Frustrating spins 1/2 on an 11-site fragment of the face-centred cubic lattice

All 11 sites have spin s = 1/2. H = Σ J Sᵢ·Sⱼ over 19 bonds:
J = 1 on 1–6, 2–6, 2–7, 3–7, 4–6, 5–7, 6–8, 6–10, 7–8, 7–11, 9–10, 9–11
J = x on 1–4, 2–4, 2–5, 2–8, 3–5, 4–8, 5–8
As x rises from 0, bound the first point x* at which the ground state's total spin changes.

Bounds are rounded outwards (lower ones down, upper ones up), and the intercepts and slopes of the states' lines are rounded up. Percentages come from the printed bounds.

Write H = A + xB. For x ≤ 0, Lieb–Mattis applies to the sublattices {1…5,8,10,11} and {6,7,9}, of spins 8×1/2 = 4 and 3×1/2 = 3/2, so S = 5/2. Let E be the lowest energy with S = 5/2, and F that of the other 5 sectors. Certified diagonalization (<0.1 s) gives, at x = 0:
S | multiplets | energy ≥ | slope ⟨B⟩ ≤
1/2 | 132 | −3.686 | 0.623
3/2 | 165 | −4.050 | 1.188
5/2 | 110 | −4.342 | 1.699
7/2 | 44 | −3.030 | 1.705
9/2 | 10 | −0.250 | 1.699
11/2 | 1 | 2.999 | 1.751

Split B into solvable pieces, with S(…) summing spins:
  0.25 S(2,4,8)² ≥ 0.25×(1/2)×(3/2) = 0.1875; likewise S(2,5,8)²
  0.5 S₄·S(1,2) ≥ −0.5×(1/2)×(1 + 1) = −0.5; likewise S₄·S(1,8), S₅·S(2,3) and S₅·S(3,8)
Pairs in several pieces get their full J: 2×0.5 = 1 on 1–4, 2–4, 2–8 (and pairs equivalent by symmetry). Subtract the squares' s(s+1) terms, 1.5×0.75 = 1.125. So B ≥ 2×0.1875 − 4×0.5 − 1.125 = −2.75. By Weyl, F ≥ −4.05 − 2.75x while E's state at x = 0 gives E ≤ −4.341 + 1.699x, so x* ≥ 0.291/4.449 ≥ 0.0654.

E and F are concave, so they lie above their chords and below their states' lines ⟨A⟩ + x⟨B⟩. The spin holds while one of E's lines is under F's chords, and has changed once one of F's lines is under E's chords. A coarse scan first finds the spin changed at x = 0.5, so start there.
x = 0.5: E ≥ −3.504 with line −4.321 + 1.636x, and F ≥ −4.362 (S = 1/2) with line −3.308 − 2.106x.
  −4.341 + 1.699x minus F's chord is −0.291 at 0 and 0.8705 at 0.5, so x* ≥ 0.5×0.291/1.1615 ≥ 0.12.
  −3.308 − 2.106x minus E's chord is 1.034 at 0 and −0.857 at 0.5, so x* ≤ 0.5×1.034/1.891 ≤ 0.28.
x = 0.2: E ≥ −4.004 with line −4.34 + 1.686x, and F ≥ −3.9 (S = 3/2) with line −3.949 + 0.252x.
  [0, 0.2] is safe: at worst, at 0.2, −4.002 < −3.900.
  −4.34 + 1.686x minus F's chord is −0.1028 at 0.2 and 0.865 at 0.5, so x* ≥ 0.2 + 0.3×0.1028/0.9678 ≥ 0.231.
  −3.308 − 2.106x minus E's chord is 0.2748 at 0.2 and −0.857 at 0.5, so x* ≤ 0.2 + 0.3×0.2748/1.1318 ≤ 0.273.
x = 0.3: E ≥ −3.836 with line −4.337 + 1.676x, and F ≥ −3.947 (S = 1/2) with line −3.338 − 2.028x.
  −4.34 + 1.686x minus F's chord is −0.1028 at 0.2 and 0.1128 at 0.3, so x* ≥ 0.2 + 0.1×0.1028/0.2156 ≥ 0.247.
  −3.338 − 2.028x minus E's chord is 0.2604 at 0.2 and −0.1104 at 0.3, so x* ≤ 0.2 + 0.1×0.2604/0.3708 ≤ 0.271.
x = 0.26: E ≥ −3.9024 with line −4.339 + 1.68x, and F ≥ −3.8972 (S = 3/2) with line −3.7599 − 0.5274x.
  [0.2, 0.26] is safe: at worst, at 0.26, −3.902 < −3.898.
  −4.339 + 1.68x minus F's chord is −0.005 at 0.26 and 0.112 at 0.3, so x* ≥ 0.26 + 0.04×0.005/0.117 ≥ 0.2617.
  −3.7599 − 0.5274x minus E's chord is 0.005376 at 0.26 and −0.08212 at 0.3, so x* ≤ 0.26 + 0.04×0.005376/0.087496 ≤ 0.2625.

So 0.2617 ≤ x* ≤ 0.2625. The width is 0.31% of the lower end, and Weyl's bound reached 25% of that end. To first order in x, S = 3/2 would cross at (−4.05 + 4.342)/(1.699 − 1.188) ≈ 0.571. Classical spins start to cant near 0.250. Further diagonalization finds a ground state with S = 3/2 at x = 0.263; S = 1/2 at x = 0.5, 1, 1.5, 2, 3, 5 and 10.